Laser alignment of 1,3-benzodioxole at 5 GW/cm²

Treat 1,3-benzodioxole (SMILES c1ccc2c(c1)OCO2) as a rigid rotor with polarizabilities 17.25, 13.37 and 7.89 Å³ along its principal axes of inertia a, b and c (B3LYP/def2-SVPD), in a linearly polarized, nonresonant laser. With no angular momentum about the polarization, a state is a function of the polarization's direction n = (x, y, z) in that frame. In GHz, with L = −i n×∇ on the unit sphere, rounded rotational constants, a coupling of 0.3163 per Å³·GW/cm² and an isotropic shift dropped,

H = 3.81 L_x² + 1.6 L_y² + 1.14 L_z² − 14.8x² − 8.7y².

Ignoring nuclear spin, bound the ground level E, the distance δ to the lowest level that is odd under n → −n, and the alignment ⟨x²⟩. All claims are about this model, not about experiment.

Bounds, including derived ones, are rounded outwards (lower ones down, upper ones up). Percentages come from the printed numbers.

Write X = x², Y = y² and Z = z², so that X + Y + Z = 1. Since ‖(iL_x − w·yz)ψ‖² ≥ 0, L_x² ≥ w(Z − Y) − w²YZ for any real w, and cyclically for the other axes. The choices w = (−0.52, 2.28, −1.76) give

3.81 L_x² ≥ −1.9812(Z − Y) − 1.030224YZ,
1.6 L_y² ≥ 3.648(X − Z) − 8.31744ZX,
1.14 L_z² ≥ −2.0064(Y − X) − 3.531264XY,

so H ≥ U ≈ −9.1456X − 8.7252Y − 5.6292Z − 1.0302YZ − 8.3174ZX − 3.5313XY. A quadratic on a triangle is lowest at a corner, or at a stationary point of an edge or of the inside. The corners give −9.1456, −8.7252 and −5.6292, and the stationary points −9.8384 at (0.711, 0, 0.289) and −9.8307 at (0.56, 0.44, 0). Hence E ≥ −9.839, where the potential alone gives −14.8.

The table shows what each square is worth, with the other w's optimized again. If the w's add to zero, U is the local energy of the exponential of a quadratic form, as in Barta's method. Slack is the distance to the best upper bound below, −9.23913019, relative to the zero-point energy 5.56.

choice | bound | slack
all three free | −9.839 | 11%
sum zero: (−0.52, 2.3, −1.78) | −9.840 | 11%
without 3.81 L_x² | −10.087 | 15%
without 1.6 L_y² | −11.51 | 41%
without 1.14 L_z² | −10.75 | 27%

Here the third free parameter gains almost nothing over Barta's form.

From above, |x|² has ⟨x²⟩ = 5/7 and energy 2.74·4/3 − 14.8·5/7 − 8.7/7, so E ≤ −8.160, too high by 19% of the zero-point energy. To converge, keep the spherical harmonics of one parity up to degree J (Ritz's upper bound), and among the rest replace the potential by −14.8. That lowers H and leaves only degree J + 2 coupled, while higher degrees lie above 1.14(J + 4)(J + 5) − 14.8.

J (even, odd) | E | odd level | δ | time
0, 1 | [−10.6, −7.8] | [−8.66, −7.87] | [−0.9, 2.8] | 10 ms
2, 3 | [−9.250, −9.197] | [−8.4111, −8.4037] | [0.785, 0.847] | 10 ms
4, 5 | [−9.23916, −9.23891] | [−8.410062, −8.410043] | [0.82884, 0.82912] | 20 ms
6, 7 | [−9.23913053, −9.23913019] | [−8.410060459, −8.410060443] | [0.829069, 0.829071] | 20 ms

This passes the three squares at J = 2. Without the laser δ would be 2.74, so it is now 0.30 of that. E is concave in the coefficient 14.8 of −x², with slope −⟨x²⟩. It is at least −9.18194 at 14.7 and −9.29655 at 14.9, and at most −9.23913 midway. So (−9.18194 + 9.23913)/0.1 ≤ ⟨x²⟩ ≤ (−9.23913 + 9.29655)/0.1, and the a axis of 1,3-benzodioxole has 0.5719 ≤ ⟨x²⟩ ≤ 0.5742. The last Ritz state has means (0.573, 0.236, 0.191) for (X, Y, Z), uncertified.

Gaps and ratios use the printed bounds unless stated. Intermediate decimals and uncertified values are each rounded from full precision.